Adsorbed layer on the rectangular lattice, with a hard core, V₃, V₄ and V₅

The infinite rectangular lattice consists of the integer points (x, y), with metric R² = x² + 2y². Each site has an occupation n = 0 or 1, and H = Σ V nᵢnⱼ, counting each pair once, with couplings labelled by symmetry class. No two particles may form a pair of class 1 or 2. The particles model adatoms on the hollow sites of an fcc(110) face, ignoring any lower symmetry of the substrate.

class | R² | example | pairs per site
1 | 1 | (0,0) to (1,0) | 1
2 | 2 | (0,0) to (0,1) | 1
3 | 3 | (0,0) to (1,1) | 2
4 | 4 | (0,0) to (2,0) | 1
5 | 6 | (0,0) to (2,1) | 2

Bound the least energy per site E₀ at each coverage θ from 0 to close packing, for (V₃, V₄, V₅) = (6, 1, 1), (12, 13, 10), (8, 3, 1), (1, 1, 1), (12, 2, −3), (5, −5, 4) and (6, −1, −5).

With spatial averages θ = ⟨n⟩ and P = ⟨nᵢnⱼ⟩, the energy per site is E = 2V₃P₃ + V₄P₄ + 2V₅P₅. An inequality that holds in every state of a small cluster can be averaged over all the cluster's symmetry images. That makes it a linear constraint on these moments in any configuration, periodic or not. Below, a, b, c, … are the values on a cluster's sites, in order, and brackets give the classes of their pairs. Coexisting domains of two structures attain the chord between their points (θ, E). Kanamori's method proves a chord to be E₀ by writing E minus the chord as a sum of nonnegative terms.

For (6, 1, 1), E = 12P₃ + P₄ + 2P₅. A search of periodic cells suggests these structures, with moments (θ, P₃, P₄, P₅):
I: the empty lattice; (0, 0, 0, 0); E = 0
II: particles only where 2x + 3y ≡ 0 mod 6 (6-site cell); (1/6, 0, 0, 0); E = 0
III: particles only where 2x + y ≡ 0 mod 4 (4-site cell); (1/4, 0, 1/4, 0); E = 1/4
IV: particles only where x + 3y ≡ 0, 2 mod 6 (6-site cell); (1/3, 1/6, 1/6, 0); E = 13/6
V: particles only where x + y ≡ 0 mod 2 (2-site cell); (1/2, 1/2, 1/2, 0); E = 13/2

Chord I–II is exact, as E = 12P₃ + P₄ + 2P₅ ≥ 0.
On the 6-site cluster a (0,0), b (1,0), c (2,0), d (0,1), e (1,1), f (2,1) [ab, ad, bc, be, cf, de, ef excluded; ae, bd, bf, ce in class 3; ac, df in 4; af, cd in 5], the integer N = a+b+c+d+e+f has ⟨N⟩ = 6θ and ⟨N²⟩ = 6θ + 8P₃ + 4P₄ + 4P₅, so (N−1)(N−2) ≥ 0 gives L₁ = 1 − 6θ + 4P₃ + 2P₄ + 2P₅ ≥ 0.
Chord II–III is exact, as E − (3θ − 1/2) = (1/2)L₁ + 10P₃ + P₅ ≥ 0.
On the rectangle a (0,0), b (1,0), c (0,1), d (1,1) [ab, ac, bd, cd excluded; ad, bc in 3], N = a+b+c+d has ⟨N⟩ = 4θ and ⟨N²⟩ = 4θ + 4P₃, so (N−1)(N−2) ≥ 0 gives L₂ = 1 − 4θ + 2P₃ ≥ 0.
Chord III–IV is exact, as E − (23θ − 11/2) = (1/2)L₁ + 5L₂ + P₅ ≥ 0.
On the rectangle a (0,0), b (2,0), c (0,1), d (2,1) [ac, bd excluded; ab, cd in 4; ad, bc in 5], N = a+b+c+d has ⟨N⟩ = 4θ and ⟨N²⟩ = 4θ + 4P₄ + 4P₅, so (N−1)(N−2) ≥ 0 gives L₃ = 1 − 4θ + 2P₄ + 2P₅ ≥ 0.
Chord IV–V is exact, as E − (26θ − 13/2) = 6L₂ + (1/2)L₃ + P₅ ≥ 0.
On (0,0), (1,1) [in class 3], L₄ = ⟨b(1−a)⟩ = θ − P₃ ≥ 0.
Also 1/2 − θ = (1/2)L₂ + L₄, so V is close-packed.

So at chemical potential μ the ground state has θ = 1/6 for 0 < μ < 3, θ = 1/4 for 3 < μ < 23 and θ = 1/3 for 23 < μ < 26. A linear program at fixed θ also bounds E₀, starting from the range that the one-site moment leaves each term alone (Fréchet's inequalities). The table gives its bound at the θ of II, III, IV and V as larger clusters are admitted, and the worst gap there, relative to |E| = 13/2 of V.

θ | 1/6 | 1/4 | 1/3 | 1/2 | gap
each term alone (Fréchet) | 0 | 0 | 0 | 0 | 100%
plus L on ≤ 4 sites | 0 | 0 | 13/6 | 13/2 | 3.8%
plus L on ≤ 6 sites | 0 | 1/4 | 13/6 | 13/2 | 0

For (12, 13, 10), E = 24P₃ + 13P₄ + 20P₅. The candidates are:
I: θ = 0, E = 0
II: θ = 1/6, E = 0
VI: particles only where x − y ≡ 0 mod 4 (4-site cell); (1/4, 1/8, 0, 0); E = 3
IV: θ = 1/3, E = 37/6
V: θ = 1/2, E = 37/2

Chord I–II is exact, as E = 24P₃ + 13P₄ + 20P₅ ≥ 0.
Chord II–VI is exact, as E − (36θ − 6) = 6L₁ + P₄ + 8P₅ ≥ 0.
Chord VI–IV is exact, as E − (38θ − 13/2) = 6L₁ + (1/2)L₃ + 7P₅ ≥ 0.
Chord IV–V is exact, as E − (74θ − 37/2) = 12L₂ + (13/2)L₃ + 7P₅ ≥ 0.
So θ = 1/6 for 0 < μ < 36, θ = 1/4 for 36 < μ < 38 and θ = 1/3 for 38 < μ < 74. At θ = 1/2 the linear program's bound, with Fréchet's inequalities always kept, drops from 37/2 to 25/2 without L₂ and 12 without L₃. No other single L matters there.

For (8, 3, 1), E = 16P₃ + 3P₄ + 2P₅. The candidates are:
I: θ = 0, E = 0
II: θ = 1/6, E = 0
VII: particles only where x + 2y ≡ 0 mod 4 (4-site cell); (1/4, 0, 0, 1/4); E = 1/2
VIII: particles only where x − y ≡ 0 mod 3 (3-site cell); (1/3, 1/6, 0, 1/6); E = 3
V: θ = 1/2, E = 19/2

Chord I–II is exact, as E = 16P₃ + 3P₄ + 2P₅ ≥ 0.
Chord II–VII is exact, as E − (6θ − 1) = L₁ + 12P₃ + P₄ ≥ 0.
Chord VII–VIII is exact, as E − (30θ − 7) = L₁ + 6L₂ + P₄ ≥ 0.
On (0,0), (1,0), (2,1) [ab excluded; bc in 3; ac in 5], (a+b−c)(a+b−c−1) ≥ 0 gives L₅ = θ − P₃ − P₅ ≥ 0.
Chord VIII–V is exact, as E − (39θ − 10) = (17/2)L₂ + (3/2)L₃ + L₅ ≥ 0.
So θ = 1/6 for 0 < μ < 6, θ = 1/4 for 6 < μ < 30 and θ = 1/3 for 30 < μ < 39. At θ = 1/2 the linear program's bound drops from 19/2 to 5/2 without L₂, 8 without L₃ and 9 without L₅. No other single L matters there.

For (1, 1, 1), E = 2P₃ + P₄ + 2P₅. The candidates are:
I: θ = 0, E = 0
II: θ = 1/6, E = 0
IV: θ = 1/3, E = 1/2
V: θ = 1/2, E = 3/2

Chord I–II is exact, as E = 2P₃ + P₄ + 2P₅ ≥ 0.
Chord II–IV is exact, as E − (3θ − 1/2) = (1/2)L₁ + P₅ ≥ 0.
Chord IV–V is exact, as E − (6θ − 3/2) = L₂ + (1/2)L₃ + P₅ ≥ 0.
So θ = 1/6 for 0 < μ < 3 and θ = 1/3 for 3 < μ < 6. At θ = 1/2 the linear program's bound drops from 3/2 to 1 without L₂ and 1 without L₃. No other single L matters there.

For (12, 2, −3), E = 24P₃ + 2P₄ − 6P₅. The candidates are:
I: θ = 0, E = 0
VII: θ = 1/4, E = −3/2
VIII: θ = 1/3, E = 3
V: θ = 1/2, E = 13

Chord I–VII is exact, as E + 6θ = 6L₅ + 30P₃ + 2P₄ ≥ 0.
Chord VII–VIII is exact, as E − (54θ − 15) = 15L₂ + 6L₅ + 2P₄ ≥ 0.
Chord VIII–V is exact, as E − (60θ − 17) = 16L₂ + L₃ + 8L₅ ≥ 0.
So θ = 1/4 for −6 < μ < 54 and θ = 1/3 for 54 < μ < 60. At θ = 1/2 the linear program's bound drops from 13 to −2 without L₂, 12 without L₃ and 9 without L₅. No other single L matters there.

For (5, −5, 4), E = 10P₃ − 5P₄ + 8P₅. The candidates are:
I: θ = 0, E = 0
III: θ = 1/4, E = −5/4
V: θ = 1/2, E = 5/2

On (0,0), (2,0) [in class 4], L₆ = ⟨b(1−a)⟩ = θ − P₄ ≥ 0.
Chord I–III is exact, as E + 5θ = 5L₆ + 10P₃ + 8P₅ ≥ 0.
Chord III–V is exact, as E − (15θ − 5) = 5L₂ + 5L₆ + 8P₅ ≥ 0.
So θ = 1/4 for −5 < μ < 15. At θ = 1/2 the linear program's bound drops from 5/2 to 0 without L₂. No other single L matters there.

For (6, −1, −5), E = 12P₃ − P₄ − 10P₅. The candidates are:
I: θ = 0, E = 0
VII: θ = 1/4, E = −5/2
V: θ = 1/2, E = 11/2

On (0,0), (2,0), (0,1) [ac excluded; ab in 4; bc in 5], (a−b+c)(a−b+c−1) ≥ 0 gives L₇ = θ − P₄ − P₅ ≥ 0.
Chord I–VII is exact, as E + 10θ = 10L₇ + 12P₃ + 9P₄ ≥ 0.
Chord VII–V is exact, as E − (32θ − 21/2) = (21/2)L₂ + 9L₅ + L₇ ≥ 0.
So θ = 1/4 for −10 < μ < 32. At θ = 1/2 the linear program's bound drops from 11/2 to 1/4 without L₂ and 1 without L₅. No other single L matters there.

The searches whose results were kept took 0.02 s, with candidate clusters and inequalities already listed.